A lower bound worked in full for HOSe, (3e, 3o)

The model geometry is Cs, with these bond lengths in Å: Se–O 1.78; O–H 0.97. Angle: H–O–Se 107°. H is the Coulomb Hamiltonian of 3 electrons in the 3 natural orbitals of a ²A″ CASSCF/def2-SVP solution, with 20 inner orbitals (15 a′, 5 a″) kept full.

Orbitals (Cs labels; main atomic weights):
1 (a′): σ(O–H); O 2p 64%, H 1s 30%
2 (a″): Se 4pπ
3 (a′): σ*(O–H); H 1s 61%, O 2p 22%

With E_pq = Σ_σ a†_pσ a_qσ, and leaving out the constant energy of the nuclei and inner orbitals, H = Σ h_pq E_pq + ½ Σ (pq|rs)(E_pq E_rs − δ_qr E_ps). The integrals below, rounded to whole millihartrees (mEh), define this finite model, whose lower bounds say nothing about the continuum. Those not related to them by permutation symmetry are zero.
h₁₁ = −1858, h₂₂ = −931, h₃₃ = −828, h₁₃ = 126
(11|11) = 783, (22|22) = 418, (33|33) = 817, (11|22) = 269, (11|33) = 769, (22|33) = 257
(12|12) = 4, (13|13) = 212, (23|23) = 2
(11|13) = −90, (12|23) = −2, (13|22) = −33, (13|33) = −57

Enclose its lowest doublet energy E by a trial state and a certificate short enough to check.

Energy bounds are rounded outwards (lower ones down, upper ones up), and floors on eigenvalues and the certificate's constant are rounded down. Gaps come from the printed energies.

The determinant Φ with occupations |210⟩ has E₀ = 2h₁₁ + h₂₂ + (11|11) + 2(11|22) − (12|12) = −3330. These orthogonal functions have its spin:
E₃₁²Φ/2, with coupling to Φ (13|13) = 212, lies −2h₁₁ + 2h₃₃ − (11|11) + (33|33) − 2(11|22) + 2(22|33) + (12|12) − (23|23) = 2072 above it
On Φ and these, H − E₀ has the lower triangle [0; 212, 2072]. The coefficients 1, −0.1 give E ≤ −3330 − 21.68/1.01 ≤ −3351.46. Full CI, which is numerically exact, gives E ≤ −3351.477, so the correlation energy E₀ − E is 21.477 mEh.

On 3 electrons, H is a sum over pairs of K = (h + h′)/2 + v, where h and h′ act on the pair's two electrons and v is their repulsion. A doublet has on average 1.5 singlet and 1.5 triplet pairs. Each costs at least K's lowest eigenvalue for its spin (the D condition). The normalized pair 11 has 2×(−1858)/2 + 783 = −1075.0, and 12 has (−1858 − 931)/2 + 269 ± 4. Here are K's blocks, as rounded lower triangles, each with a floor on its eigenvalues that was proved by exact elimination.
Singlet 11, 13, 22, 33: [−1075.0; −38.2, −362.0; 4.0, −2.8, −513.0; 212.0, 8.5, 2.0, −11.0] ≥ −1117.8
Singlet 12, 23: [−1121.5; 28.0, −620.5] ≥ −1123.1
Triplet 12, 23: [−1129.5; −32.0, −624.5] ≥ −1131.6
Triplet 13: −786.0
So E ≥ −1.5×1123.1 − 1.5×1131.6 ≥ −3382.1, a gap of 143% of the correlation energy.

Holes give the Q condition. The full shell has the Fock elements F₁₁ = −1858 + 783 + 2×269 − 4 + 2×769 − 212 = 785, F₂₂ = −931 + 418 + 2×269 − 4 + 2×257 − 2 = 533, F₃₃ = −828 + 817 + 2×769 − 212 + 2×257 − 2 = 1827 and F₁₃ = −85, and the energy tr(h + F) = −472. Its 3 holes have −F for h and the same repulsion, and form 1.5 singlet and 1.5 triplet pairs.
Singlet 11, 13, 22, 33: [−2.0; −67.2, −325.0; 4.0, −2.8, −115.0; 212.0, −20.5, 2.0, −1010.0] ≥ −1052.9
Singlet 12, 23: [−386.0; 7.5, −921.0] ≥ −921.2
Triplet 12, 23: [−394.0; −11.5, −925.0] ≥ −925.3
Triplet 13: −749.0
So E ≥ −472 − 1.5×1052.9 − 1.5×925.3 = −3439.3, a gap of 409%.

Subtracting squares first does better. Let γ_pq = ⟨E_pq⟩ and Γ_pq,rs = Σ_στ ⟨a†_pσ a†_qτ a_sτ a_rσ⟩ = Γ_qp,sr = Γ_rs,pq in a real state, so that ⟨H⟩ = Σ h_pq γ_pq + ½ Σ (pr|qs) Γ_pq,rs. ‖B‖² is ⟨B†B⟩ summed over any spin components, P†_pq = a†_p↑a†_q↓ + a†_q↑a†_p↓ (one term if p = q), and σ_pq = a†_p σ a_q with Pauli's matrices.
s₁ = ‖P†₁₁ − 0.52P†₁₃ + 0.1P†₃₃‖² = 1.5508 − 1.2704γ₁₁ − 0.2804γ₃₃ + 1.144γ₁₃ + 0.5Γ₁₁,₁₁ + 0.2704Γ₁₃,₁₃ + 0.2704Γ₁₃,₃₁ + 0.005Γ₃₃,₃₃ − 1.04Γ₁₁,₁₃ + 0.1Γ₁₁,₃₃ − 0.104Γ₁₃,₃₃
s₂ = ‖σ₁₃ − 0.1σ₃₁‖² = 0.03γ₁₁ + 3γ₃₃ − 2.02Γ₁₃,₁₃ − 1.01Γ₁₃,₃₁ + 0.6Γ₁₁,₃₃

In ⟨H⟩ − 108s₁ − 292.7s₂, these coefficients change:
constant: −1.5508×108 ≥ −167.49
γ₁₁: −1858 + 1.2704×108 − 0.03×292.7 ≈ −1729.58
γ₃₃: −828 + 0.2804×108 − 3×292.7 ≈ −1675.82
γ₁₃: 252 − 1.144×108 ≈ 128.45
Γ₁₁,₁₁: 391.5 − 0.5×108 = 337.5
Γ₁₃,₁₃: 769 − 0.2704×108 + 2.02×292.7 ≈ 1331.05
Γ₁₃,₃₁: 212 − 0.2704×108 + 1.01×292.7 ≈ 478.42
Γ₃₃,₃₃: 408.5 − 0.005×108 = 407.96
Γ₁₁,₁₃: −180 + 1.04×108 = −67.68
Γ₁₁,₃₃: 212 − 0.1×108 − 0.6×292.7 = 25.58
Γ₁₃,₃₃: −114 + 0.104×108 ≈ −102.77
Sharing each, unrounded, among its equal moments gives new integrals, and a new K.
Singlet 11, 13, 22, 33: [−1054.58; −2.44, 106.78; 4.00, −2.83, −513.00; 25.58, −27.25, 2.00, −859.90] ≥ −1057.92
Singlet 12, 23: [−1057.29; −2.89, −1044.41] ≥ −1057.91
Triplet 12, 23: [−1065.29; −1.11, −1048.41] ≥ −1065.37
Triplet 13: at least −850.08
So E ≥ −167.49 − 1.5×1057.92 − 1.5×1065.37 ≥ −3352.43, a gap of 4.4%, and with the short trial state −3352.43 ≤ E ≤ −3351.46.

What each square buys, with the weights optimized afresh each time:
square | E ≥ with those up to it | E ≥ with all but it
s₁ | −3374.5 | −3381.9
s₂ | −3352.4 | −3374.5

A semidefinite program over all squares of aa, a†a† and a†a (DQG) certifies −3351.482 (a gap of 0.023%, in 0.01 s). Adding T1 and T2′, the sums of two squares of cubic operators whose three-electron terms cancel, gives −3351.478 (exact but for rounding).